A one-dimensional cluster A₂BC with contact forces

The real line holds two bosons A of mass 1, one particle B of mass 2 and one particle C of mass 2. H = Σpᵢ²/2mᵢ + Σgᵢⱼδ(xᵢ − xⱼ) over six pairs (ħ = 1), where g(AA) = −1, g(AB) = 1, g(AC) = −2 and g(BC) = −2. Is A₂BC stable, and where is the bottom E of its spectrum?

Decimal bounds, including those on the margin of stability, are rounded outwards (lower ones down, upper ones up). Percentages come from the printed bounds.

A pair of reduced mass μ has the cusp exp(−κ|x|), with κ = −μg: κ(AA) = 1 × 1/2 = 1/2, κ(AB) = −1 × 2/3 = −2/3, κ(AC) = 2 × 2/3 = 4/3 and κ(BC) = 2 × 1 = 2. So A₂ is bound at −½ × 1/2 × 1 = −1/4, AC is bound at −½ × 4/3 × 2 = −4/3 and BC is bound at −½ × 2 × 2 = −2.

Hall–Post: the internal kinetic energy is the sum of the pairs' relative ones with weights (mᵢ + mⱼ)/6, and each weight divides that pair's energy. Dropping the AB repulsion leaves E ≥ −(1/4)/(1/3) − 2 × (4/3)/(1/2) − 2/(2/3) = −109/12 ≥ −9.0834.

Barta: E is at least the least Hψ/ψ of any positive ψ. The product ψ of the six cusps cancels every δ, and decays in each gap at the rate a = Σκ of the pairs spanning it. With vᵢ = −∂ᵢ ln ψ/mᵢ, the six orderings up to reflection have
ordering | a | v | Hψ/ψ = −Σ½mv² | probability
AABC | 7/6, 4/3, 14/3 | −7/6, −1/6, −5/3, 7/3 | −49/72 − 1/72 − 25/9 − 49/9 = −107/12 | 19/262
AACB | 7/6, 4/3, 2/3 | −7/6, −1/6, 1/3, 1/3 | −49/72 − 1/72 − 1/9 − 1/9 = −11/12 | 133/262
ABAC | 7/6, 19/6, 14/3 | −7/6, −1, −3/2, 7/3 | −49/72 − 1 − 9/8 − 49/9 = −33/4 | 4/131
ABCA | 7/6, 19/6, 7/6 | −7/6, −1, 1, 7/6 | −49/72 − 1 − 1 − 49/72 = −121/36 | 16/131
ACAB | 7/6, 19/6, 2/3 | −7/6, −1, 5/2, 1/3 | −49/72 − 1 − 25/8 − 1/9 = −59/12 | 28/131
BAAC | 2/3, 19/6, 14/3 | −1/3, −5/2, −3/2, 7/3 | −1/9 − 25/8 − 9/8 − 49/9 = −353/36 | 7/131
The least value, in BAAC, proves E ≥ −353/36 ≥ −9.8056. The probabilities go as 1/Πa, and averaging gives E ≤ −1755/524 ≤ −3.3492.

The v need not be a gradient. Squaring ∂ᵢ + mᵢvᵢ proves E ≥ −max Σ½mv² whenever the separation speeds of two neighbours, before and after their exchange, add up to at least −2g: 2 for AA, −2 for AB, 4 for AC and 4 for BC. The optimum rounds to this, with v reversed and negated in mirror images.
ordering | v | Σ½mv²
AABC | −0.75, 0.25, −1.33, 1.59 | 4.6095
AACB | −2.09, −1.09, 0.26, 1.34 | 4.6413
ABAC | −0.65, −0.8, −1.22, 1.74 | 4.62305
ABCA | −1.26, −1.16, 0.84, 1.88 | 4.6122
ACAB | −1.92, −0.37, 2.28, 0.18 | 4.6117
BAAC | −0.08, −1.93, −0.93, 1.52 | 4.6117
In ACAB, for instance, AC has 1.55 + 2.45 = 4 with CAAB, CA has 2.65 + 1.35 = 4 with AACB and AB has −2.1 + 0.1 = −2 with ACBA. Hence E ≥ −4.6413.

For an upper bound, let the rate in a gap depend freely on the two groups that it separates: a = 1.6 for A–ABC, 1.4 for B–A₂C, 4 for C–A₂B, 2.2 for A₂–BC and 3.2 for AB–AC.
ordering | probability | v | Σ½mv² | contacts Σga
AABC | 0.1109 | −1.6, −0.6, −0.9, 2 | 6.270 | −1.6 + 2.2 − 8 = −7.4
AACB | 0.3170 | −1.6, −0.6, 0.4, 0.7 | 2.110 | −1.6 − 4.4 − 2.8 = −8.8
ABAC | 0.0763 | −1.6, −0.8, −0.8, 2 | 6.240 | 1.6 + 3.2 − 8 = −3.2
ABCA | 0.1907 | −1.6, −0.8, 0.8, 1.6 | 3.840 | 1.6 − 6.4 − 3.2 = −8
ACAB | 0.2179 | −1.6, −0.8, 1.8, 0.7 | 4.030 | −3.2 − 6.4 + 1.4 = −8.2
BAAC | 0.0872 | −0.7, −1.8, −0.8, 2 | 6.430 | 1.4 − 3.2 − 8 = −9.8
The unrounded entries give E ≤ −4.0099, and sums of 3, 8 and 24 such functions, with identical particles told apart and then symmetrized, give −4.0838, −4.1771 and −4.1927 (0.92 s).

Against E ≤ −4.1927, relative gaps are 117% for Hall–Post, 134% for Barta and 10% for the unrounded v, whose bound is −4.6186 (9 ms). Dropping the AB repulsion lowers that to −5.895. Uncertified, the optimum's multipliers (and the trial state) give probability 0.231 (0.278) to AACB, 0.277 (0.217) to ACAB and 0.081 (0.189) to ABCA, the trial state's three likeliest orderings, while ⟨δ⟩ is 0.99 (0.97) for AA, 0.23 (0.57) for AB, 1.42 (1.37) for AC and 1.52 (1.55) for BC.

The same bound on the fragments gives thresholds of at least −3.6219 for B + A₂C, at least −2.8948 for A + ABC, −9/4 for A₂ + BC, −4/3 for AB + AC and at least −0.2500 for C + A₂B. So A₂BC is stable, by at least 0.5708, or about 14% of |E|.